Zero-energy scattering off a soft barrier

(a) In three dimensions H = −∇² + V (ħ²/2m = 1), with V = 40 for r < 1 and V = 0 beyond. The regular zero-energy solution with ℓ = 0 has the radial part 1 − a/r outside. Enclose a.
(b) The regular zero-energy solution with ℓ = 1 has the radial part r(1 − a/r³) outside. The rest is as in (a).
(c) The regular zero-energy solution with ℓ = 2 has the radial part r²(1 − a/r⁵) outside. The rest is as in (a).

Bounds are rounded outwards (lower ones down, upper ones up). Gaps and percentages come from the rounded numbers as printed.

(a) Write that part as f. Then f + Kf = 1, where K takes each rⁿ in Vf to (n + 3 − rⁿ⁺²)/((n + 2)(n + 3)). K is positive for the product (f, g) = ∫Vfg r²dr, and a = (1, (1 + K)⁻¹1). The Born terms are mₖ = (1, Kᵏ1).

m₀ = (1, 1) = 40/3. As K ≥ 0, a ≤ 40/3 < 13.3334.

K1 = 20 − 20r²/3, so m₁ = (1, K1) = 800/3 − 160/3 = 640/3. Schwinger's a ≥ 2(1, g) − (g, (1 + K)g) with constant g gives a ≥ m₀²/(m₀ + m₁) = (40/3)²/(680/3) = 40/51 > 0.7843.

m₂ = (K1, K1) = 16000/3 − 6400/3 + 16000/63 = 217600/63. The same step on m₀ − a = (1, K(1 + K)⁻¹1) gives a ≤ m₀ − m₁²/(m₁ + m₂) = 40/3 − (640/3)²/(231040/63) = 1000/1083 < 0.9234.

K²1 = 1000/3 − 400r²/3 + 40r⁴/3, so m₃ = (K1, K²1) = 800000/9 − 352000/9 + 416000/63 − 32000/81 = 31744000/567. With g spanned by 1 and K1, the matrix of 1 + K is M = [[680/3, 231040/63], [231040/63, 33702400/567]], and b = (m₀, m₁) gives a ≥ b·M⁻¹b = 40/51 + (−2560/1071)²/(7124480/67473) = 7000/8349 > 0.8384.

So 0.8384 ≤ a ≤ 0.9234, a gap of 10% of a itself. Numerically (uncertified) a ≈ 0.84189. On the same scale the lower bounds 0.7843 and 0.8384 miss it by 6.8% and 0.41%, and the upper bounds 13.3334 and 0.9234 by 1484% and 9.7%. The partial sums of the Born series Σ(−1)ᵏmₖ are 13.3, −200, 3254 and −52732, and it diverges, since its terms have begun to grow.

(b) Write that part as rf. Then f + Kf = 1, where K takes each rⁿ in Vf to ((n + 5)/3 − rⁿ⁺²)/((n + 2)(n + 5)). K is positive for the product (f, g) = (1/3)∫Vfg r⁴dr, and a = (1, (1 + K)⁻¹1).

m₀ = (1, 1) = 8/3. As K ≥ 0, a ≤ 8/3 < 2.6667.

K1 = 20/3 − 4r², so m₁ = (1, K1) = 160/9 − 160/21 = 640/63. Schwinger's a ≥ 2(1, g) − (g, (1 + K)g) with constant g gives a ≥ m₀²/(m₀ + m₁) = (8/3)²/(808/63) = 56/101 > 0.5544.

m₂ = (K1, K1) = 3200/27 − 6400/63 + 640/27 = 2560/63. The same step on m₀ − a = (1, K(1 + K)⁻¹1) gives a ≤ m₀ − m₁²/(m₁ + m₂) = 8/3 − (640/63)²/(3200/63) = 40/63 < 0.6350.

K²1 = 280/9 − 80r²/3 + 40r⁴/7, so m₃ = (K1, K²1) = 44800/81 − 108800/189 + 121600/567 − 6400/231 = 1024000/6237. With g spanned by 1 and K1, the matrix of 1 + K is M = [[808/63, 3200/63], [3200/63, 1277440/6237]], and b = (m₀, m₁) gives a ≥ b·M⁻¹b = 56/101 + (−2560/6363)²/(2301440/629937) = 3768/6293 > 0.5987.

So 0.5987 ≤ a ≤ 0.6350, a gap of 6.0% of a itself. Numerically (uncertified) a ≈ 0.60066. On the same scale the lower bounds 0.5544 and 0.5987 miss it by 7.7% and 0.33%, and the upper bounds 2.6667 and 0.6350 by 344% and 5.7%. The partial sums of the Born series Σ(−1)ᵏmₖ are 2.67, −7.49, 33.1 and −131, and it diverges, since its terms have begun to grow.

(c) Write that part as r²f. Then f + Kf = 1, where K takes each rⁿ in Vf to ((n + 7)/5 − rⁿ⁺²)/((n + 2)(n + 7)). K is positive for the product (f, g) = (1/5)∫Vfg r⁶dr, and a = (1, (1 + K)⁻¹1).

m₀ = (1, 1) = 8/7. As K ≥ 0, a ≤ 8/7 < 1.1429.

K1 = 4 − 20r²/7, so m₁ = (1, K1) = 32/7 − 160/63 = 128/63. Schwinger's a ≥ 2(1, g) − (g, (1 + K)g) with constant g gives a ≥ m₀²/(m₀ + m₁) = (8/7)²/(200/63) = 72/175 > 0.4114.

m₂ = (K1, K1) = 128/7 − 1280/63 + 3200/539 = 18944/4851. The same step on m₀ − a = (1, K(1 + K)⁻¹1) gives a ≤ m₀ − m₁²/(m₁ + m₂) = 8/7 − (128/63)²/(3200/539) = 6344/14175 < 0.4476.

K²1 = 72/7 − 80r²/7 + 200r⁴/63, so m₃ = (K1, K²1) = 2304/49 − 29440/441 + 160000/4851 − 32000/5733 = 483328/63063. With g spanned by 1 and K1, the matrix of 1 + K is M = [[200/63, 3200/539], [3200/539, 243200/21021]], and b = (m₀, m₁) gives a ≥ b·M⁻¹b = 72/175 + (−512/4851)²/(755200/1618617) = 17336/39825 > 0.4353.

So 0.4353 ≤ a ≤ 0.4476, a gap of 2.8% of a itself. Numerically (uncertified) a ≈ 0.43596. On the same scale the lower bounds 0.4114 and 0.4353 miss it by 5.6% and 0.15%, and the upper bounds 1.1429 and 0.4476 by 162% and 2.7%. The partial sums of the Born series Σ(−1)ᵏmₖ are 1.14, −0.889, 3.02 and −4.65, and it diverges, since its terms have begun to grow.